Lehmann's bounds on two ¹Σ⁺ levels of NLi⁸⁺ at R = 0.6 bohr

Two electrons move in the continuum around fixed nuclei: N and Li are a distance R apart, where R = 0.6. In atomic units Ĥ = h₁ + h₂ + 1/r₁₂, with h = −∇²/2 − 7/r_N − 3/r_Li. Energies omit the nuclear repulsion, 21/0.6 = 35. The point group is C∞v, of whose rotations about the z axis only multiples of 45° are used to sort the states. In the sector ¹Σ⁺ (totally symmetric), the levels are E₀ ≤ E₁ ≤ …, with each multiplet counted once. Enclose the lowest few together.

Energy bounds are rounded outwards (lower ones and ρ down, upper ones up), and certified gaps are rounded up. The height above E₀ and its percentage come from the printed bounds.

The states of h below −2.46 are counted by the eigenvalues above 1 of its Birman–Schwinger kernel. Expanding that in 1300 Sturmians, with a bound on the rest, shows that eigenvalue number 31 is at most 0.943, so there are only 30: 10×σ + 6×π + 3×δ + φ. Gaussian orbitals |i⟩ approximate those, and 7×σ + 3×π + δ more allow for correlation. Bounds on their residuals prove h ≥ Σ eᵢ|i⟩⟨i| − 2.46(1 − P), where P projects on all 45. These are the main ones used below, with their radius about the centre of charge, their mean inverse distance from each kind of centre (which shows where they sit) and their e:

orbital | √⟨r²⟩ | ⟨1/r_N⟩ | ⟨1/r_Li⟩ | e
1σ | 0.298 | 6.95 | 1.74 | −29.590
2σ | 0.549 | 2.08 | 3.65 | −14.397
3σ | 0.883 | 1.89 | 1.02 | −9.023
4σ | 0.97 | 1.39 | 1.53 | −6.306
5σ | 1.3 | 1.00 | 1.27 | −5.868
6σ | 1.8 | 0.90 | 0.61 | −4.413
7σ | 2.0 | 0.73 | 0.79 | −3.432

Without repulsion a configuration has its bare energy, the sum of its e. A state with an electron outside P is only known to lie above −29.590 − 2.46 = −32.050, a ceiling on every bound from these orbitals. Bazley's projection restores part of the repulsion: by Cauchy–Schwarz, 1/r₁₂ is at least the operator that is (Q r₁₂ Q)⁻¹ on a set Q of configurations and 0 elsewhere, so that replacement lowers every level.

Alone in Q, a configuration is lifted by 1/⟨r₁₂⟩, which is less than its true ⟨1/r₁₂⟩, while the others stay at their bare energies. The lowest few are:

sector | configuration | bare | ⟨r₁₂⟩ | bare + 1/⟨r₁₂⟩ | ⟨1/r₁₂⟩
¹Σ⁺ | (1σ)² | −29.590 − 29.590 = −59.180 | 0.3156 | −56.01 | 4.34
¹Σ⁺ | 1σ 2σ | −29.590 − 14.397 = −43.987 | 0.6286 | −42.40 | 2.11
¹Σ⁺ | 1σ 3σ | −29.590 − 9.023 = −38.613 | 0.7771 | −37.33 | 1.80
¹Σ⁺ | 1σ 4σ | −29.590 − 6.306 = −35.896 | 0.9570 | −34.85 | 1.40
¹Σ⁺ | 1σ 5σ | −29.590 − 5.868 = −35.458 | 1.309 | −34.69 | 0.984
¹Σ⁺ | 1σ 6σ | −29.590 − 4.413 = −34.003 | 1.623 | −33.39 | 0.874
¹Σ⁺ | 1σ 7σ | −29.590 − 3.432 = −33.022 | 1.938 | −32.51 | 0.732

That projection supplies a ρ ≤ Eₙ. Take the lowest n Ritz functions ψ of K correlated Gaussians, with upper bounds λ and residuals r = (Ĥ − λ)ψ. If their matrix of (Ĥ − x)(Ĥ − ρ) has k negative eigenvalues, then at least k levels lie between x and ρ, so Eₙ₋ₖ > x. That is Lehmann's bound. Even with half its kinetic energy, h is certified to stay above −56. So with T the electrons' kinetic energy and any s > 0, Ĥ + c ≥ (T + s)/2 for c = 112 + s/2. Dividing the product by Ĥ + c gives a weighted bound, in which (ρ + c)μ takes the place of ‖r‖² when x is near λ, for a certified μ ≥ 2⟨r|(T + s)⁻¹|r⟩. For comparison, "one by one" estimates the gap from applying that to single functions from the top down, each taking as its ρ the better of the result for the level above and Bazley's bound on it.

¹Σ⁺ has 17·18/2 (σ⊗σ) + 9·10/2 (π⊗π) + 4·5/2 (δ⊗δ) + 1·2/2 (φ⊗φ) = 209 configurations. With Q made from the lowest orbitals:

orbitals | size of Q | E₀ ≥ | E₁ ≥ | E₂ ≥
1 | 1 | −56.012 | −43.987 | −38.613
2 | 3 | −55.941 | −42.337 | −38.613
4 | 4 | −55.931 | −42.334 | −38.613
5 | 7 | −55.863 | −42.327 | −37.271
7 | 16 | −55.843 | −42.260 | −37.261
13 | 22 | −55.837 | −42.257 | −37.258
17 | 52 | −55.813 | −42.236 | −37.199
30 | 83 | −55.803 | −42.233 | −37.180
37 | 134 | −55.693 | −42.154 | −37.086
45 | 209 | −55.294 | −42.019 | −36.976

Take n = 2, ρ = −36.98, s = 20 and c = 122. In brackets is each Ritz value's gap to its weighted lower bound, with both rounded outwards:

K | λ₀ | λ₁ | seconds
8 | −54.730 (2.799) | −41.423 (12.715) | 0.2
16 | −54.949 (0.517) | −41.835 (3.215) | 0.4
32 | −54.985 (0.087) | −41.915 (0.594) | 1
64 | −54.9921 (0.0087) | −41.929 (0.057) | 2.5
128 | −54.99276 (0.00074) | −41.9303 (0.0043) | 7.4
256 | −54.992810 (0.000099) | −41.93043 (0.00064) | 25

At K = 256, the certified gaps compare with the estimates from the matrix's diagonal alone:

level | ‖r‖²/(ρ − λ) | unweighted gap | μ(ρ + c)/(ρ − λ) | weighted gap | one by one
E₀ | 12.3/18.012810 ≈ 0.68 | 0.69 | 2.07×10⁻⁵·85.02/18.012810 ≈ 9.8×10⁻⁵ | 0.000099 | 0.00013
E₁ | 10.2/4.95043 ≈ 2.1 | 2.1 | 3.65×10⁻⁵·85.02/4.95043 ≈ 0.00063 | 0.00064 | 0.00063

level | leading configurations (uncertified) | best enclosure | height above E₀
E₀ | (1σ)² 99% | [−54.992909, −54.992810] | —
E₁ | 1σ 2σ 99% | [−41.93107, −41.93043] | [13.061740, 13.062479] (±0.0028%)